A sum of squares for a multi-spin Ising model in a transverse field on an infinite chain with third-neighbour bonds

Each site has a spin ½ with Pauli matrices X, Y, Z, and a string is a product of these. H is the sum of h over all shifts of the site numbers. Enclose the ground-state energy per site, e₀, for
  (a) h = −2Z₁Z₂Z₃Z₄ − Z₁Z₂Z₄Z₅ − X₁
  (b) h = Z₁Z₂Z₃Z₄ + Z₁Z₂Z₄Z₅ − 3X₁

Bounds are rounded outwards (lower ones down, upper ones up). Unless stated otherwise, percentages come from the rounded numbers as printed.

(a) Giving each term its own lowest eigenvalue, e₀ ≥ −4. The aim is to write the energy as a constant plus squares A†A, whose means cannot be negative. H is unchanged by shifts. Average the ground state over them, and write ≃ between operators that then have equal means. In A†A, two strings with real coefficients leave a cross term only if they commute, and a relative factor i reverses that. Take
  A₁ = Y₁Z₂Z₃Z₄ − 3Z₁Y₂Z₃Z₄ + 3Y₂Z₃Z₄Z₅
    A₁² = 19 − 6X₁X₂ − 18Z₁Z₅
  A₂ = 1 − 6Z₂Z₃Z₄Z₅ + 2Z₁Z₃ + 3Z₂Z₆ + iZ₂Z₃Y₄Z₅ + iZ₂Z₃Z₄Y₅
    A₂†A₂ = 52 − 12Z₂Z₃Z₄Z₅ + 4Z₁Z₃ + 6Z₂Z₆ − 24Z₁Z₂Z₄Z₅ − 36Z₃Z₄Z₅Z₆ − 12X₄ − 12X₅ + 12Z₁Z₂Z₃Z₆ + 2X₄X₅ ≃ 52 − 48Z₁Z₂Z₃Z₄ + 4Z₁Z₃ + 6Z₁Z₅ − 24Z₁Z₂Z₄Z₅ − 24X₁ + 12Z₁Z₂Z₃Z₆ + 2X₁X₂
Let W = A₁² + 3A₂†A₂, and compare it with the energy term by term:
operator | coefficient in W | in 72h
Z₁Z₂Z₃Z₄ | 3·(−48) = −144 | −144
Z₁Z₂Z₄Z₅ | 3·(−24) = −72 | −72
X₁ | 3·(−24) = −72 | −72
X₁X₂ | −6 + 3·2 = 0 | 0
Z₁Z₅ | −18 + 3·6 = 0 | 0
Z₁Z₃ | 3·4 = 12 | 0
Z₁Z₂Z₃Z₆ | 3·12 = 36 | 0
1 | 19 + 3·52 = 175 | 0
So 72h ≃ W − 175 − 12Z₁Z₃ − 36Z₁Z₂Z₃Z₆. As ⟨W⟩ ≥ 0 and no string's mean exceeds 1 in size, e₀ ≥ (−175 − 12 − 36)/72 = −223/72 ≥ −3.0973.

For an upper bound, take the state (unnormalized, with Z = 1 on ↑), repeated every two sites:
  |↓↓⟩ on sites 1 and 2, with ⟨X₁⟩ = ⟨X₂⟩ = 0, ⟨Z₁⟩ = ⟨Z₂⟩ = −1, ⟨Z₁Z₂⟩ = 1
A term's mean is the product of its parts' means in the blocks. The terms of h and of its shift by 1 give e₀ ≤ [−2 − (−1)·(−1) − 2·(−1)·(−1) − (−1)·(−1)]/2 = −3.

Hence −3.0973 ≤ e₀ ≤ −3, a gap of 3.2% of the trial energy's depth below the spectrum's mean (at 0). A ring of 12 sites gives −3.042 (uncertified). Of the unrounded lower bound's slack in that ring, in shares rounded to add up, the squares in turn hold 26%, 59%, and the leftover terms 15%.

(b) Term by term, e₀ ≥ −5. Average as before. Take
  A₁ = 13 + 2Z₁Z₂Z₃Z₄ + 4Z₁Z₂Z₄Z₅ + 2Z₂Z₃Z₄Z₅ − 8X₂ − 5X₄ − Z₂Z₄
    A₁² = 283 + 52Z₁Z₂Z₃Z₄ + 104Z₁Z₂Z₄Z₅ + 52Z₂Z₃Z₄Z₅ − 208X₂ − 130X₄ − 26Z₂Z₄ + 12Z₃Z₅ + 12Z₁Z₃ + 80X₂X₄ ≃ 283 + 104Z₁Z₂Z₃Z₄ + 104Z₁Z₂Z₄Z₅ − 338X₁ − 2Z₁Z₃ + 80X₁X₃
  A₂ = 4X₁ − 4X₃ + iZ₂Y₃Z₅Z₆ + iY₃Z₄Z₅Z₆
    A₂†A₂ = 34 − 32X₁X₃ + 8Z₂Z₃Z₅Z₆ + 8Z₃Z₄Z₅Z₆ + 2Z₂Z₄ ≃ 34 − 32X₁X₃ + 8Z₁Z₂Z₄Z₅ + 8Z₁Z₂Z₃Z₄ + 2Z₁Z₃
Let W = A₁² + 2A₂†A₂:
operator | in W | in 120h
Z₁Z₂Z₃Z₄ | 104 + 2·8 = 120 | 120
Z₁Z₂Z₄Z₅ | 104 + 2·8 = 120 | 120
X₁ | −338 | −360
Z₁Z₃ | −2 + 2·2 = 2 | 0
X₁X₃ | 80 + 2·(−32) = 16 | 0
1 | 283 + 2·34 = 351 | 0
So 120h ≃ W − 351 − 22X₁ − 2Z₁Z₃ − 16X₁X₃. Thus e₀ ≥ (−351 − 22 − 2 − 16)/120 = −391/120 ≥ −3.2584.

For an upper bound, take the state with X₁ = X₂ = 1, repeated every two sites. Only products of the fixed strings have nonzero means, so ⟨Z₁Z₂Z₃Z₄⟩ = ⟨Z₁Z₂Z₄Z₅⟩ = ⟨Z₂Z₃Z₄Z₅⟩ = ⟨Z₂Z₃Z₅Z₆⟩ = 0. The terms of h and of its shift by 1 give e₀ ≤ [−3 − 3]/2 = −3.

Hence −3.2584 ≤ e₀ ≤ −3, a gap of 8.6% of the trial energy's depth below the spectrum's mean (at 0). A ring of 12 sites gives −3.087. The squares hold 66%, 18%, and the leftover terms 16%.